Temple's inequality for a well with exponential walls

A particle on the line has H = −d²/dx² + V with V = e^(−2x) − 4e^(−x) + 4e^(2x) (ħ²/2m = 1). E₀ is its lowest energy. Enclose E₀ from the mean and variance of H in simple states, with a proved bound on the next level.

Bounds are rounded outwards (lower ones down, upper ones up). Gaps and percentages come from the rounded numbers as printed.

Put y = e^(−x) > 0, so that y′ = −y and V = y² − 4y + 4/y².

Let E₁ be the next level. The Morse potential V₀ = y² − 7y has levels eₙ = −(3 − n)² for n < 3, and a continuum from 0. Since
  y²(V − V₀ − 31/5) = 3y³ − 31y²/5 + 4 = (y − 4/3)²(3y + 1) + (4/5)(y − 5/3)² ≥ 0
min–max gives E₁ ≥ −4 + 31/5 = 11/5.

If E₁ ≥ ρ, then (H − E₀)(H − ρ) ≥ 0, so a state of mean energy η < ρ and variance σ² gives Temple's bounds η − σ²/(ρ − η) ≤ E₀ ≤ η. Take ρ = 11/5.

For ψ = φ = y^(7/2) e^(−3y/2), (H + 49/4)ψ = (−5y²/4 + 8y + 4/y²)φ. Averaging over the normalized φ², ⟨yⁿ⁺¹⟩/⟨yⁿ⟩ = (n + 7)/3, so ⟨1/y⁴⟩ = 9/40, ⟨1/y²⟩ = 3/10, ⟨1/y⟩ = 1/2, ⟨y⟩ = 7/3, ⟨y²⟩ = 56/9, ⟨y³⟩ = 56/3 and ⟨y⁴⟩ = 560/9. Then
  (ψ, (H + 49/4)ψ) = ⟨−5y²/4 + 8y + 4/y²⟩ = −70/9 + 56/3 + 6/5 = 544/45
  ‖(H + 49/4)ψ‖² = ⟨25y⁴/16 − 20y³ + 64y² − 10 + 64/y + 16/y⁴⟩ = 875/9 − 1120/3 + 3584/9 − 10 + 32 + 18/5 = 6647/45
so η = −49/4 + 544/45 = −29/180 and σ² = 6647/45 − (544/45)² = 3179/2025. Thus E₀ ≥ −29/180 − (3179/2025)/(11/5 + 29/180) = −413/500 > −0.83.

So −0.83 ≤ E₀ ≤ −0.16, a gap of 23% of the zero-point energy (2.90). Numerically (uncertified) E₀ ≈ −0.250. On the same scale the lower bound misses it by 20%, and the upper by 3.1%. By Eckart's inequality this state has a squared overlap of at least (ρ − η)/(ρ − E₀) ≥ (85/36)/(11/5 + 0.83) ≥ 0.77 with the true one.